Delsarte–Yudin bounds for 15 particles on a circle with the flat-topped repulsion exp(−(r/0.6)⁴)

N = 15 classical particles lie on the unit circle in ℝ², and r is the chord between two. The energy E sums exp(−(r/0.6)⁴) over all 105 pairs, and E₀ is its minimum. Particles may coincide.

Bounds are rounded outwards (lower ones down, upper ones up). Gaps and the slack on the trial come from the printed bounds, and shares of the slack are rounded so that they add up.

Write exp(−(r/0.6)⁴) as f(t), with t = x·y = 1 − r²/2. For a pair at the angle θ put P_k(t) = cos kθ. By the addition theorem, each structure factor S_k = 1 + (2/15) Σ_pairs P_k(t) is a sum of squares. For h = Σ c_k P_k,
E = 112.5 c₀ − 7.5 h(1) + Σ_pairs (f − h) + 7.5 Σ_(k≥1) c_k S_k,
so E₀ ≥ 112.5 c₀ − 7.5 h(1) if h ≤ f and c₁, c₂, … ≥ 0. Numerically f = 0.176 + 0.330 P₁ + 0.270 P₂ + 0.189 P₃ + 0.104 P₄ + 0.0339 P₅ − 0.0119 P₆ − 0.0324 P₇ − 0.0332 P₈ + … The negative P₆ term rules out h = f.

Linear programs find h, and interval arithmetic proves h ≤ f. The dual optimum (uncertified) gives a particle w partners at each contact point t, and its first negative S_k shows the least degree worth trying next. Up to degree 1 nothing beats h = 0 noticeably.
degree | t (w) with w ≥ 0.01 | f(t) | lower bound | next S_k ≤ −0.002 (k ≤ 30) | seconds
2 | −1 (4.9), 0.423 (9.1) | <10⁻¹², 3×10⁻⁵ | 0.002 | S₃ = −13 | 0.05
3 | −0.72 (7.3), 0.637 (6.7) | <10⁻¹², 0.017 | 0.85 | S₄ = −13 | 0.06
4 | −1 (2.9), −0.338 (5.8), 0.74 (5.2), 1 (0.05) | <10⁻¹², <10⁻¹², 0.124, 1 | 5.24 | S₅ = −12 | 0.06
5 | −0.882 (4.7), −0.112 (4.5), 0.713 (4), 1 (0.75) | <10⁻¹², <10⁻¹², 0.079, 1 | 8.013 | S₆ = −6.6 | 0.05
7 | −1 (1.8), −0.727 (3.7), −0.038 (3.8), 0.689 (3.8), 1 (0.94) | <10⁻¹², <10⁻¹², <10⁻¹², 0.051, 1 | 8.510 | S₉ = −2.2 | 0.08
9 | −0.989 (2), −0.71 (3.5), −0.03 (3.7), 0.691 (3.8), 1 (0.93) | <10⁻¹², <10⁻¹², <10⁻¹², 0.052, 1 | 8.518 | S₁₀ = −2.2 | 0.06
12 | −1 (1.7), …, −0.066 (2.5), 0.066 (1.3), 0.698 (3.8), 1 (0.91) | <10⁻¹², …, <10⁻¹², 2×10⁻¹², 0.06, 1 | 8.543 | S₁₃ = −1.6 | 0.08
30 | −1 (1.9), −0.707 (3.8), 0 (3.8), 0.707 (3.8), 1 (0.88) | <10⁻¹², <10⁻¹², <10⁻¹², 0.071, 1 | 8.554 | – | 0.2

The best of 300 descents puts the particles on 8 sites, to within r = 0.02: 7 sites holding 2 and 1 site holding 1. Pairs of sites lie at t = −1 (×1), −0.997 (×3), −0.750 (×4), −0.692 (×2), −0.630 (×2), −0.041 (×5), 0.041 (×2), 0.124 (×1), 0.692 (×6), 0.750 (×2). Its S_k start 0.024, 0.029, 0.038, 0.056, 0.098, 0.22, 1.1, 14. Its verified energy gives 8.554 ≤ E₀ ≤ 8.870. Relative to the upper bound, the gap is 100% at degree 2, 90% at 3, 41% at 4, 9.7% at 5, 4.1% at 7, 4.0% at 9, 3.7% at 12 and 3.6% at 30.

A short certificate is exactly
h = 0.14228 + 0.2746 P₁ + 0.2373 P₂ + 0.1765 P₃ + 0.1076 P₄ + 0.0489 P₅ + 0.0128 P₆,
with h ≤ f proved on 24 subintervals. It has h(1) = 0.99998 against f(1) = 1, so E₀ ≥ 8.506. Its slack on the trial is 0.364. From unrounded values, the S_k supply 70.1% of that, including S₁ (13.9%), S₂ (14.1%), S₃ (13.8%), S₄ (12.5%), S₅ (9.9%) and S₆ (5.9%). The table shares out the rest, assigning the trial's pairs to the nearest local minimum of f − h.
t | P₁, P₂, P₃, P₄, P₅, P₆ | f | h | pairs | share of slack
−1 | −1, 1, −1, 1, −1, 1 | <10⁻¹² | −0.00002 | 14 | 0.6%
−0.728 | −0.728, 0.06, 0.641, −0.993, 0.805, −0.179 | <10⁻¹² | −0.00008 | 28 | 2.2%
−0.037 | −0.037, −0.997, 0.111, 0.989, −0.184, −0.975 | <10⁻¹² | −0.00003 | 28 | 6.0%
0.689 | 0.689, −0.051, −0.759, −0.995, −0.612, 0.151 | 0.05053 | 0.05052 | 28 | 21.1%
1 | 1, 1, 1, 1, 1, 1 | 1.00000 | 0.99998 | 7 | under 0.1%

The same h gives E₀ ≥ 0.07114N² − 0.49999N for every N.
N | lower | trial's sites × occupancy | upper
13 | 5.522 | 5×2 + 3×1 | 6.258
14 | 6.943 | 6×2 + 2×1 | 7.568
15 | 8.506 | 7×2 + 1×1 | 8.870
16 | 10.2120 | 8×2 | 10.2660
17 | 12.059 | 1×3 + 7×2 | 12.495

Must particles come close? If all pairs have r ≥ r₀, h ≤ f is only needed there, and degree 30 gives E ≥ 8.574 for r₀ = 0.02, E ≥ 8.682 for r₀ = 0.05 and E ≥ 9.040 for r₀ = 0.1. The last exceeds the upper bound, so every ground state has a pair with r < 0.1.